Which solvable potential comes closest to a potential that changes its power?

In the continuum in three dimensions, H = −∇² + V(r) (ħ = 1, mass ½), with V(r) = 30(1 + r²)^(3/2). With n radial nodes, bound the levels (n = 0, ℓ = 0), (n = 1, ℓ = 0), (n = 1, ℓ = 1) and (n = 2, ℓ = 0) by pointwise comparison with solvable potentials. Errors, in brackets, are relative to the kinetic energy.

Bounds are rounded outwards (lower ones down, upper ones up). Errors and the gap come from the printed numbers.

Let U be V plus the centrifugal term. If U − W ≥ c everywhere, min–max puts each level above c plus W's level, and U − W ≤ c puts it below. Each c is proved in interval arithmetic, for rounded parameters. Only some of the forms tried are listed. On each side the last is the best, leaving aside any that barely improves on a simpler one. Errors are measured from the middle of the node count's interval.

For n = 0, ℓ = 0, U = 30(1 + r²)^(3/2), and a validated node count gives 50.930 < E < 50.931, with a kinetic energy near 10.8.
- The Coulomb form, W = s(s − 1)/r² − b/r, has the level −b²/(2n + 2s)². With s = 1 and b = 5.25: W = −5.25/r and U − W ≥ 50.54, tightest at r ≈ 0.38. Adding −(5.25/2)² ≈ −6.89 gives E ≥ 43.6 (68%).
- The oscillator form, W = s(s − 1)/r² + b²r², has the level b(4n + 2s + 1). With s = 1 and b = 7.04: W = 49.5616r² and U − W ≥ 29.521, tightest at r ≈ 0.46. Adding 7.04·3 ≈ 21.120 gives E ≥ 50.64 (2.7%).
- From below, the search found no gain from moving s away from 1 in the Coulomb and oscillator forms.
- The trigonometric Rosen–Morse form, W = s(s − 1)α²/sin²(αr) − bα cot(αr), has the level −b²/(2n + 2s)² + α²(n + s)² inside a wall at π/α. With α = 3.1, s = 1.38 and b = 4.77: W = 5.039484/sin²(3.1r) − 14.787 cot(3.1r) and U − W ≤ 37.74, tightest at r ≈ 0.22 and 0.63. Adding 4.278² − (4.77/2.76)² ≈ 15.31 gives E ≤ 53.1 (20%).
The gap is 23%. This is how far the two best curves lie from U:
r | 0.11 | 0.24 | 0.41 | 0.61 | 0.82
probability inside r | 2% | 16% | 51% | 85% | 98%
oscillator, below | 0.43 | 0.25 | 0.02 | 0.25 | 2.04
trigonometric Rosen–Morse, above | 10.58 | 0.03 | 0.82 | 0.02 | 10.32

For n = 1, ℓ = 0, U = 30(1 + r²)^(3/2), and a validated node count gives 80.59 < E < 80.60, with a kinetic energy near 26.8.
- Oscillator, with s = 1 and b = 7.38: W = 54.4644r² and U − W ≥ 27.86, tightest at r ≈ 0.68. Adding 7.38·7 ≈ 51.66 gives E ≥ 79.5 (4.1%).
- Trigonometric Rosen–Morse, with α = 2.5, s = 1.53 and b = 8.34: W = 5.068125/sin²(2.5r) − 20.85 cot(2.5r) and U − W ≤ 47.99, tightest at r ≈ 0.19 and 0.87. Adding 6.325² − (8.34/5.06)² ≈ 37.29 gives E ≤ 85.3 (18%).

For n = 1, ℓ = 1, U = 30(1 + r²)^(3/2) + 2/r², and a validated node count gives 95.91 < E < 95.92, with a kinetic energy near 35.1.
- Oscillator, with s = 2 and b = 7.55: W = 2/r² + 57.0025r² and U − W ≥ 26.51, tightest at r ≈ 0.78. Adding 7.55·9 ≈ 67.95 gives E ≥ 94.4 (4.3%).
- Trigonometric Rosen–Morse, with α = 2, s = 2.75 and b = 17.6: W = 19.25/sin²(2r) − 35.2 cot(2r) and U − W ≤ 47.56, tightest at r ≈ 0.32 and 0.98. Adding 7.5² − (17.6/7.5)² ≈ 50.743 gives E ≤ 98.4 (7.1%).

For n = 2, ℓ = 0, U = 30(1 + r²)^(3/2), and a validated node count gives 111.90 < E < 111.91, with a kinetic energy near 44.0.
- Oscillator, with s = 1 and b = 7.69: W = 59.1361r² and U − W ≥ 25.09, tightest at r ≈ 0.85. Adding 7.69·11 ≈ 84.59 gives E ≥ 109.6 (5.2%).
- Trigonometric Rosen–Morse, with α = 2.1, s = 1.81 and b = 14.2: W = 6.465501/sin²(2.1r) − 29.82 cot(2.1r) and U − W ≤ 59.73, tightest at r ≈ 0.20 and 1.1. Adding 8.001² − (14.2/7.62)² ≈ 60.54 gives E ≤ 120.3 (19%).

By these comparisons, the step from (n = 1, ℓ = 1) up to (n = 2, ℓ = 0) is between 11 and 26, which proves their order.